Building Bazley's bound for ¹Σ⁺, ³Σ⁺ and ³Π in CH⁵⁺ at R = 0.8 bohr

Two electrons move in the continuum around fixed nuclei: C and H are a distance R apart, where R = 0.8. In atomic units Ĥ = h₁ + h₂ + 1/r₁₂, with h = −∇²/2 − 6/r_C − 1/r_H. Energies omit the nuclear repulsion, 6/0.8 = 7.5. The point group is C∞v, of whose rotations about the z axis only multiples of 45° are used to sort the states. In each of the sectors ¹Σ⁺ (totally symmetric), ³Σ⁺ and ³Π (transforming like x), the levels are E₀ ≤ E₁ ≤ …, with each multiplet counted once. Which configurations carry the lower bound on E₀?

Bounds are rounded outwards (lower ones down, upper ones up). Gaps and percentages come from the printed numbers.

The states of h below −2.1 are counted by the eigenvalues above 1 of its Birman–Schwinger kernel. Expanding that in 1300 Sturmians, with a bound on the rest, shows that eigenvalue number 15 is at most 0.881, so there are only 14: 6×σ + 3×π + δ. Gaussian orbitals |i⟩ approximate those, and 3×π + 5×σ + δ more, marked °, allow for correlation. Bounds on their residuals prove h ≥ Σ eᵢ|i⟩⟨i| − 2.1(1 − P), where P projects on all 27. These are the main ones used below, with their radius about the centre of charge, their mean inverse distance from each kind of centre (which shows where they sit) and their e:

orbital | √⟨r²⟩ | ⟨1/r_C⟩ | ⟨1/r_H⟩ | e
1σ | 0.309 | 6.00 | 1.26 | −19.256
2σ | 0.828 | 1.59 | 2.04 | −6.319
1π | 0.868 | 1.56 | 1.04 | −5.505
3σ | 1.05 | 1.55 | 0.75 | −5.242
4σ | 1.5 | 0.86 | 1.02 | −2.900
5σ | 1.9 | 0.73 | 0.81 | −2.749
2π | 1.6 | 0.78 | 0.81 | −2.744
3π | 2.0 | 0.72 | 0.56 | −2.536
6σ | 2.3 | 0.71 | 0.45 | −2.437
4π° | 1.6 | 1.21 | 0.78 | −0.836
7σ° | 1.5 | 1.37 | 1.30 | −0.825
8σ° | 1.6 | 1.41 | 1.12 | −0.616
10σ° | 0.58 | 3.93 | 2.04 | 6.826
6π° | 0.54 | 4.34 | 1.21 | 9.964
11σ° | 0.49 | 9.52 | 1.19 | 14.793

Without repulsion a configuration has its bare energy, the sum of its e. A state with an electron outside P is only known to lie above −19.256 − 2.1 = −21.356, a ceiling on every bound from these orbitals. Bazley's projection restores part of the repulsion: by Cauchy–Schwarz, 1/r₁₂ is at least the operator that is (Q r₁₂ Q)⁻¹ on a set Q of configurations and 0 elsewhere, so that replacement lowers every level. A bound is set either by an eigenvalue of the matrix inside Q or by something left outside. Q starts from the lowest configuration. Each later step adds the lowest one outside if that holds the bound down, and otherwise the one that gains most at that step. The first few give a certificate: with their bare energies D on a diagonal and a rounded matrix M ≥ Q r₁₂ Q, completing squares in D + M⁻¹ − x leaves as many negative ones as there are eigenvalues below x. That is done with the exact M⁻¹ and shown rounded, without terms under 0.0005, and rounding M and x can leave it a little below the table's row for the same configurations. The conclusions use each table's last row, and not these short certificates.

¹Σ⁺ has 11·12/2 (σ⊗σ) + 6·7/2 (π⊗π) + 2·3/2 (δ⊗δ) = 90 configurations. From above, 128 correlated Gaussians give −34.9175, which leaves 3.5945 to recover from bare (1σ)².

added to Q | its bare energy | bound set by | E₀ ≥ | recovered
(1σ)² | −19.256 − 19.256 = −38.512 | Q's matrix | −35.771 | 76.3%
1σ 11σ° | −19.256 + 14.793 = −4.463 | Q's matrix | −35.708 | 78.0%
1σ 3σ | −19.256 − 5.242 = −24.498 | Q's matrix | −35.631 | 80.2%
1σ 8σ° | −19.256 − 0.616 = −19.872 | Q's matrix | −35.579 | 81.6%
1σ 6σ | −19.256 − 2.437 = −21.693 | Q's matrix | −35.522 | 83.2%
1σ 2σ | −19.256 − 6.319 = −25.575 | Q's matrix | −35.482 | 84.3%
1σ 5σ | −19.256 − 2.749 = −22.005 | Q's matrix | −35.455 | 85.0%
all 90 |  | Q's matrix | −35.167 | 93.1%

For the first three, with x = −35.634:

rows of M | rows of M⁻¹, to four decimals | diagonal of D + M⁻¹ − x
0.365  −0.060  −0.089 | 2.8938  0.4789  0.3090 | 0.0158
−0.060  0.409  −0.072 | 0.4789  2.5575  0.2400 | 33.7285
−0.089  −0.072  0.945 | 0.3090  0.2400  1.1056 | 12.2416

The quadratic form is about 33.728(v₂ + 0.014v₁ + 0.007v₃)² + 12.240(v₃ + 0.025v₁)² + 0.0014v₁². Outside Q nothing is below 1σ 2σ at −25.575, so E₀ ≥ −35.634, against the table's −35.631.

³Σ⁺ has 11·10/2 (σ⊗σ) + 6·5/2 (π⊗π) + 2·1/2 (δ⊗δ) = 71 configurations. From above, 256 correlated Gaussians give −24.2866, which leaves 1.2884 to recover from bare 1σ 2σ.

added to Q | its bare energy | bound set by | E₀ ≥ | recovered
1σ 2σ | −19.256 − 6.319 = −25.575 | 1σ 3σ | −24.498 | 83.6%
1σ 3σ | −19.256 − 5.242 = −24.498 | Q's matrix | −24.443 | 87.9%
1σ 5σ | −19.256 − 2.749 = −22.005 | Q's matrix | −24.420 | 89.6%
1σ 7σ° | −19.256 − 0.825 = −20.081 | Q's matrix | −24.393 | 91.7%
1σ 4σ | −19.256 − 2.900 = −22.156 | Q's matrix | −24.376 | 93.1%
1σ 10σ° | −19.256 + 6.826 = −12.430 | Q's matrix | −24.363 | 94.1%
1σ 8σ° | −19.256 − 0.616 = −19.872 | Q's matrix | −24.356 | 94.6%
all 71 |  | Q's matrix | −24.302 | 98.8%

For the first three, with x = −24.422:

rows of M | rows of M⁻¹, to four decimals | diagonal of D + M⁻¹ − x
0.884  −0.059  −0.202 | 1.1641  0.0634  0.1254 | 0.0111
−0.059  0.970  0.057 | 0.0634  1.0363  −0.0251 | 0.9603
−0.202  0.057  1.846 | 0.1254  −0.0251  0.5562 | 2.9732

The quadratic form is about 2.973(v₃ + 0.042v₁ − 0.008v₂)² + 0.960(v₂ + 0.067v₁)² + 0.0015v₁². Outside Q nothing is below 1σ 4σ at −22.156, so E₀ ≥ −24.422, against the table's −24.420.

³Π has 11·6 (σ⊗π) + 6·2 (π⊗δ) = 78 configurations. From above, 128 correlated Gaussians give −23.4259, which leaves 1.3351 to recover from bare 1σ 1π.

added to Q | its bare energy | bound set by | E₀ ≥ | recovered
1σ 1π | −19.256 − 5.505 = −24.761 | Q's matrix | −23.601 | 86.9%
1σ 3π | −19.256 − 2.536 = −21.792 | Q's matrix | −23.569 | 89.3%
1σ 4π° | −19.256 − 0.836 = −20.092 | Q's matrix | −23.527 | 92.4%
1σ 6π° | −19.256 + 9.964 = −9.292 | Q's matrix | −23.514 | 93.4%
1σ 2π | −19.256 − 2.744 = −22.000 | Q's matrix | −23.504 | 94.2%
1π 3σ | −5.505 − 5.242 = −10.747 | Q's matrix | −23.497 | 94.7%
3σ 6π° | −5.242 + 9.964 = 4.722 | Q's matrix | −23.494 | 94.9%
all 78 |  | Q's matrix | −23.440 | 98.9%

For the first three, with x = −23.529:

rows of M | rows of M⁻¹, to four decimals | diagonal of D + M⁻¹ − x
0.863  −0.239  −0.162 | 1.2642  0.2244  0.2309 | 0.0322
−0.239  1.902  −0.540 | 0.2244  0.6296  0.2665 | 2.3666
−0.162  −0.540  1.412 | 0.2309  0.2665  0.8366 | 4.2736

The quadratic form is about 4.274(v₃ + 0.054v₁ + 0.062v₂)² + 2.350(v₂ + 0.089v₁)² + 0.0010v₁². Outside Q nothing is below 1σ 2π at −22.000, so E₀ ≥ −23.529, against the table's −23.527.

Taking out of the full Q every configuration with an orbital of one symmetry lowers the bounds by:

orbitals | ¹Σ⁺ | ³Σ⁺ | ³Π
σ | 3.345 (to bare (1σ)²) | 1.273 (to bare 1σ 2σ) | 1.321 (to bare 1σ 1π)
π | 0.116 | 0.014 | 1.321 (to bare 1σ 1π)
δ | 0.001 | under 0.001 | 0.015

The full bounds took 11 s. In the vector that attains each (uncertified), the slack comes from the projected repulsion and from replacing h by e. Those two parts reach from the unrounded bound up to that vector's own true energy, and so need not add up to the gap to the Gaussians' upper bound. That gap is also given relative to the ionization energy (the ion's ground energy, from a separate trial function, less this level's upper bound: −19.255 + 34.917 = 15.662 for ¹Σ⁺, −19.255 + 24.286 = 5.031 for ³Σ⁺, −19.255 + 23.425 = 4.170 for ³Π).

sector | leading weights | true − projected repulsion | ⟨h₁ + h₂⟩ − bare | gap
¹Σ⁺ | (1σ)² 0.994, 1σ 3σ 0.0018, 1σ 2σ 0.0011 | 3.5031 − 3.2488 = 0.2543 | 0.0101 | 0.2495 (1.6%)
³Σ⁺ | 1σ 2σ 0.982, 1σ 3σ 0.0080, 1σ 5σ 0.0045 | 1.2328 − 1.2212 = 0.0116 | 0.0098 | 0.0154 (0.31%)
³Π | 1σ 1π 0.981, 1σ 3π 0.011, 1σ 4π° 0.0038 | 1.2662 − 1.2554 = 0.0108 | 0.0089 | 0.0141 (0.34%)